Proving Temple's hypothesis for ³Σ⁺ and ³Π in Li₃He⁹⁺ (line with spacings R, 2R and R, R = 1 bohr)

Two electrons move in the continuum around fixed nuclei: Li(1), Li(2), Li(3) and He lie on a line in that order, with spacings R, 2R and R, where R = 1. In atomic units Ĥ = h₁ + h₂ + 1/r₁₂, with h = −∇²/2 − 3/r_Li(1) − 3/r_Li(2) − 3/r_Li(3) − 2/r_He. Energies omit the nuclear repulsion, 6/1 + 9/1 + 9/2 + 6/3 + 9/3 + 6/4 = 26. The point group is C∞v, of whose rotations about the z axis only multiples of 45° are used to sort the states. In each of the sectors ³Σ⁺ (totally symmetric) and ³Π (transforming like x), the levels are E₀ ≤ E₁ ≤ …, with each multiplet counted once. How much repulsion must a bound on E₁ keep for Temple's inequality to bound E₀?

Bounds are rounded outwards (lower ones and ρ down, upper ones up). Gaps and widths come from the printed numbers, and the gaps are rounded up.

For a normalized ψ of K symmetrized correlated Gaussians, λ = ⟨Ĥ⟩ is an upper bound and r = (Ĥ − λ)ψ is the residual. If λ < ρ ≤ E₁, then (Ĥ − E₀)(Ĥ − ρ) ≥ 0, which gives Temple's E₀ ≥ λ − ‖r‖²/(ρ − λ). Even with half its kinetic energy, h is certified to stay above −18.1. So with T the electrons' kinetic energy and any s > 0, Ĥ + c ≥ (T + s)/2 for c = 36.2 + s/2. Dividing the product by Ĥ + c discounts the residual's short wavelengths, and gives the weighted bound E₀ ≥ λ − μ(ρ + c)/(ρ − λ) for a certified μ ≥ 2⟨r|(T + s)⁻¹|r⟩. Both norms are rounded up far enough to cover the rounding of λ.

The states of h below −2.96 are counted by the eigenvalues above 1 of its Birman–Schwinger kernel. Expanding that in 2024 Sturmians, with a bound on the rest, shows that eigenvalue number 24 is at most 0.998, so there are only 23: 9×σ + 5×π + 2×δ. Gaussian orbitals |i⟩ approximate those, and 6×σ + 3×π more, marked °, allow for correlation. Bounds on their residuals prove h ≥ Σ eᵢ|i⟩⟨i| − 2.96(1 − P), where P projects on all 35. These are the main ones used below, with their radius about the centre of charge, their mean inverse distance from each kind of centre (which shows where they sit) and their e:

orbital | √⟨r²⟩ | ⟨1/r_Li(1)⟩ | ⟨1/r_Li(2)⟩ | ⟨1/r_Li(3)⟩ | ⟨1/r_He⟩ | e
1σ | 1.31 | 1.71 | 2.48 | 0.44 | 0.30 | −10.154
2σ | 1.38 | 0.34 | 0.49 | 2.95 | 1.11 | −9.089
3σ | 1.61 | 2.47 | 1.79 | 0.42 | 0.29 | −8.254
1π | 1.5 | 0.84 | 1.03 | 0.49 | 0.34 | −5.346
5σ | 1.5 | 0.55 | 0.94 | 1.00 | 0.68 | −5.129
2π | 1.8 | 0.45 | 0.54 | 0.93 | 0.69 | −4.753
7σ | 2.2 | 0.60 | 0.62 | 0.60 | 0.51 | −3.911
3π | 2.0 | 0.66 | 0.64 | 0.57 | 0.51 | −3.855
4π | 2.5 | 0.51 | 0.63 | 0.40 | 0.34 | −3.220
11σ° | 2.0 | 0.72 | 1.10 | 0.91 | 0.79 | −2.525
6π° | 1.9 | 0.92 | 0.72 | 0.79 | 0.49 | −2.470
14σ° | 2.2 | 1.11 | 0.99 | 0.82 | 0.52 | −1.502

Without repulsion a configuration has its bare energy, the sum of its e. A state with an electron outside P is only known to lie above −10.154 − 2.96 = −13.114, a ceiling on every bound from these orbitals. Bazley's projection restores part of the repulsion: by Cauchy–Schwarz, 1/r₁₂ is at least the operator that is (Q r₁₂ Q)⁻¹ on a set Q of configurations and 0 elsewhere, so that replacement lowers every level. A bound is set either by an eigenvalue of the matrix inside Q or by something left outside. Q starts from the lowest two configurations. Each later step adds the lowest one outside if that holds the bound down, and otherwise the one that gains most at that step. The first few give a certificate: with their bare energies D on a diagonal and a rounded matrix M ≥ Q r₁₂ Q, completing squares in D + M⁻¹ − x leaves as many negative ones as there are eigenvalues below x. That is done with the exact M⁻¹ and shown rounded, without terms under 0.0005, and rounding M and x can leave it a little below the table's row for the same configurations. The conclusions use each table's last row, and not these short certificates. Each table also shows how far below λ the two bounds on E₀ fall with that ρ, rounded up.

³Σ⁺ has 15·14/2 (σ⊗σ) + 8·7/2 (π⊗π) + 2·1/2 (δ⊗δ) = 134 configurations. With K = 256 (58 s), λ = −18.690977, ‖r‖² = 0.861, s = 10, c = 41.2 and μ = 2.39×10⁻⁵.

added to Q | its bare energy | ρ set by | ρ | ρ − λ | Temple gap | weighted gap
nothing |  | 1σ 3σ | −18.408 | 0.282977 | 3.05 | 0.001925
1σ 2σ | −10.154 − 9.089 = −19.243 | 1σ 3σ | −18.408 | 0.282977 | 3.05 | 0.001925
1σ 3σ | −10.154 − 8.254 = −18.408 | Q's matrix | −17.555 | 1.135977 | 0.758 | 0.000498
3σ 5σ | −8.254 − 5.129 = −13.383 | Q's matrix | −17.545 | 1.145977 | 0.752 | 0.000494
3σ 7σ | −8.254 − 3.911 = −12.165 | Q's matrix | −17.537 | 1.153977 | 0.747 | 0.000491
3σ 11σ° | −8.254 − 2.525 = −10.779 | Q's matrix | −17.527 | 1.163977 | 0.740 | 0.000487
3σ 14σ° | −8.254 − 1.502 = −9.756 | Q's matrix | −17.521 | 1.169977 | 0.736 | 0.000484
all 134 |  | Q's matrix | −17.480 | 1.210977 | 0.711 | 0.000469

Dropping the repulsion already gives ρ > λ. For the first three, with x = −17.546:

rows of M | rows of M⁻¹, to four decimals | diagonal of D + M⁻¹ − x
2.475  −0.085  −0.003 | 0.4051  0.0298  0.0031 | −1.2919
−0.085  1.176  −0.183 | 0.0298  0.8638  0.0729 | 0.0018
−0.003  −0.183  2.170 | 0.0031  0.0729  0.4670 | 4.6300

The quadratic form is about 4.630(v₃ + 0.001v₁ + 0.016v₂)² − 1.292(v₁ − 0.023v₂)² + 0.0014v₂². Outside Q nothing is below 2σ 3σ at −17.343, so E₁ ≥ −17.546, against the table's −17.545.

³Π has 15·8 (σ⊗π) + 8·2 (π⊗δ) = 136 configurations. With K = 256 (98 s), λ = −14.6283, ‖r‖² = 0.882, s = 10, c = 41.2 and μ = 0.000198. This ψ also reaches ³Φ, which Bazley's bound puts above −13.114.

added to Q | its bare energy | ρ set by | ρ | ρ − λ | Temple gap | weighted gap
nothing |  | 1σ 2π | −14.907 | −0.2787 | no bound | no bound
1σ 1π | −10.154 − 5.346 = −15.500 | Q's matrix | −14.783 | −0.1547 | no bound | no bound
1σ 2π | −10.154 − 4.753 = −14.907 | Q's matrix | −14.445 | 0.1833 | 4.82 | 0.0290
1σ 3π | −10.154 − 3.855 = −14.009 | 2σ 1π | −14.435 | 0.1933 | 4.57 | 0.0275
2σ 1π | −9.089 − 5.346 = −14.435 | Q's matrix | −14.435 | 0.1933 | 4.57 | 0.0275
1σ 4π | −10.154 − 3.220 = −13.374 | Q's matrix | −14.430 | 0.1983 | 4.45 | 0.0268
1σ 6π° | −10.154 − 2.470 = −12.624 | Q's matrix | −14.425 | 0.2033 | 4.34 | 0.0261
all 136 |  | Q's matrix | −14.395 | 0.2333 | 3.79 | 0.0228

In this order it takes two configurations to lift ρ above λ. For the first three, with x = −14.436:

rows of M | rows of M⁻¹, to four decimals | diagonal of D + M⁻¹ − x
1.396  −0.343  0.039 | 0.7424  0.1075  0.0120 | −0.3216
−0.343  2.425  −0.500 | 0.1075  0.4496  0.1067 | −0.0214
0.039  −0.500  2.068 | 0.0120  0.1067  0.5091 | 0.9361

The quadratic form is about 0.936(v₃ + 0.013v₁ + 0.114v₂)² − 0.322(v₁ − 0.330v₂)² + 0.0014v₂². Outside Q nothing is below 2σ 1π at −14.435, so E₁ ≥ −14.436, against the table's −14.435.

Below, E₀ is enclosed by λ and the smallest gap. Separate Ritz calculations bound E₁ from above. The width of E₀'s enclosure is given relative to the ionization energy (the ion's ground energy, from a separate trial function, less this level's upper bound: −10.062 + 18.690 = 8.628 for ³Σ⁺, −10.062 + 14.628 = 4.566 for ³Π).

sector | leading configurations of E₀ → E₁ (uncertified) | E₀ | width | E₁ | E₁ − E₀
³Σ⁺ | 1σ 2σ (over 99%) → 1σ 3σ (99%) | [−18.691446, −18.690977] | 0.0054% | [−17.48, −17.262] | [1.210, 1.430]
³Π | 1σ 1π (80%) → 1σ 2π (79%) | [−14.6511, −14.6283] | 0.50% | [−14.395, −14.274] | [0.233, 0.378]

The second Ritz value of ψ's Gaussians, −17.245 in ³Σ⁺, is above E₁ and would be a false ρ. The lowest triplet is ³Σ⁺, as the same methods give ³Π ≥ −14.6511, ³Δ ≥ −13.253 and at least −13.114 in every other sector.